Is there a bond in the 5gπg state of an electron and the charges 1.5 and 1.5?

An electron in ℝ³ has H = −½Δ − 1.5/r_A − 1.5/r_B in atomic units, with A and B fixed R apart. In ξ = (r_A+r_B)/R and η = (r_B−r_A)/R, the level that becomes 5g in the united atom, 5gπg, has axial angular momentum m = 1, no node in ξ and 3 nodes in η. With its energy E(R), does W = E + 2.25/R have a well, or dip under its limit at infinite R?

Bounds are rounded outwards (lower ones down, upper ones up), with distances after "good to" rounded up. The percentage and the limit on t come from the printed numbers, and are rounded down.

At large R, 5gπg becomes the antisymmetric pair of n = 3 parabolic states with n₁ = 0, n₂ = 1, at −1/8. There W ≈ −1/8 + 3/(4R) − 9/(2R²) + 6/R³ (uncertified), which repels at long range through the charges 1.5 and 0.5 of the fragments.

With E = −2p²/R², 2r_Ar_B(H−E) is the sum of X = −∂(ξ²−1)∂ + 1/(ξ²−1) + p²(ξ²−1) − 3Rξ on ξ > 1 and Y = −∂(1−η²)∂ + 1/(1−η²) + p²(1−η²) on |η| < 1. X's lowest eigenvalue α and Y's fourth β grow with p and cancel at the level, so 5gπg lies above a trial energy exactly when α + β > 0 there. On Laguerre and Legendre series, X and Y are diagonal plus a sum of squares. Dropping the squares beyond a cut gives exact floors under α and β, and zeroing the coefficients beyond it gives ceilings. At R = 29.8, cuts at N Laguerre and L Legendre terms of the right parity give:
N | L | W ≥ | W ≤ | above −1/8?
2 | 3 | −0.1392 | −0.0970 | undecided
2 | 4 | −0.1159 | −0.1039 | yes
2 | 5 | −0.1057 | −0.1047 | yes
3 | 6 | −0.1049 | −0.1047 | yes

By the virial theorem the product RE falls as R grows, with slope −⟨−½Δ⟩. So a floor under E at R keeps W ≥ −1/8 inwards as far as (RE + 2.25)/(−1/8). From R = 60:
E(60) ≥ −0.152, so RW ≥ 60×(−0.152) + 2.25 = −6.87, good to 55.
E(55) ≥ −0.154, so RW ≥ 55×(−0.154) + 2.25 = −6.22, good to 49.8.
E(49.8) ≥ −0.157, so RW ≥ 49.8×(−0.157) + 2.25 = −5.5686, good to 44.6.
E(44.6) ≥ −0.161, so RW ≥ 44.6×(−0.161) + 2.25 = −4.9306, good to 39.5.
E(39.5) ≥ −0.166, so RW ≥ 39.5×(−0.166) + 2.25 = −4.307, good to 34.5.
E(34.5) ≥ −0.173, so RW ≥ 34.5×(−0.173) + 2.25 = −3.7185, good to 29.8.
E(29.8) ≥ −0.181, so RW ≥ 29.8×(−0.181) + 2.25 = −3.1438, good to 25.2.
E(25.2) ≥ −0.191, so RW ≥ 25.2×(−0.191) + 2.25 = −2.5632, good to 20.6.
E(20.6) ≥ −0.204, so RW ≥ 20.6×(−0.204) + 2.25 = −1.9524, good to 15.7.
E(15.7) ≥ −0.216, so RW ≥ 15.7×(−0.216) + 2.25 = −1.1412, good to 9.2.
E(9.2) ≥ −0.213, so RW ≥ 9.2×(−0.213) + 2.25 = 0.2904, which isn't negative.
These 11 steps (50 ms) prove W ≥ −1/8 for all R ≤ 60. They exclude neither a well above −1/8 nor one beyond 60. The 0.75/R alone would allow steps of 0.75/(1/8) ≈ 6; the first is 5, and the shortest but the last 4.6.

At R = 29.8, E ≤ −0.18030 lies at least 0.0553 under −1/8, which is at least 73.2% of the repulsion 2.25/29.8. Multiplying both charges by t and dividing R by t multiplies E by t² and the repulsion by t³, so 5gπg would dip under its limit for t < 0.732.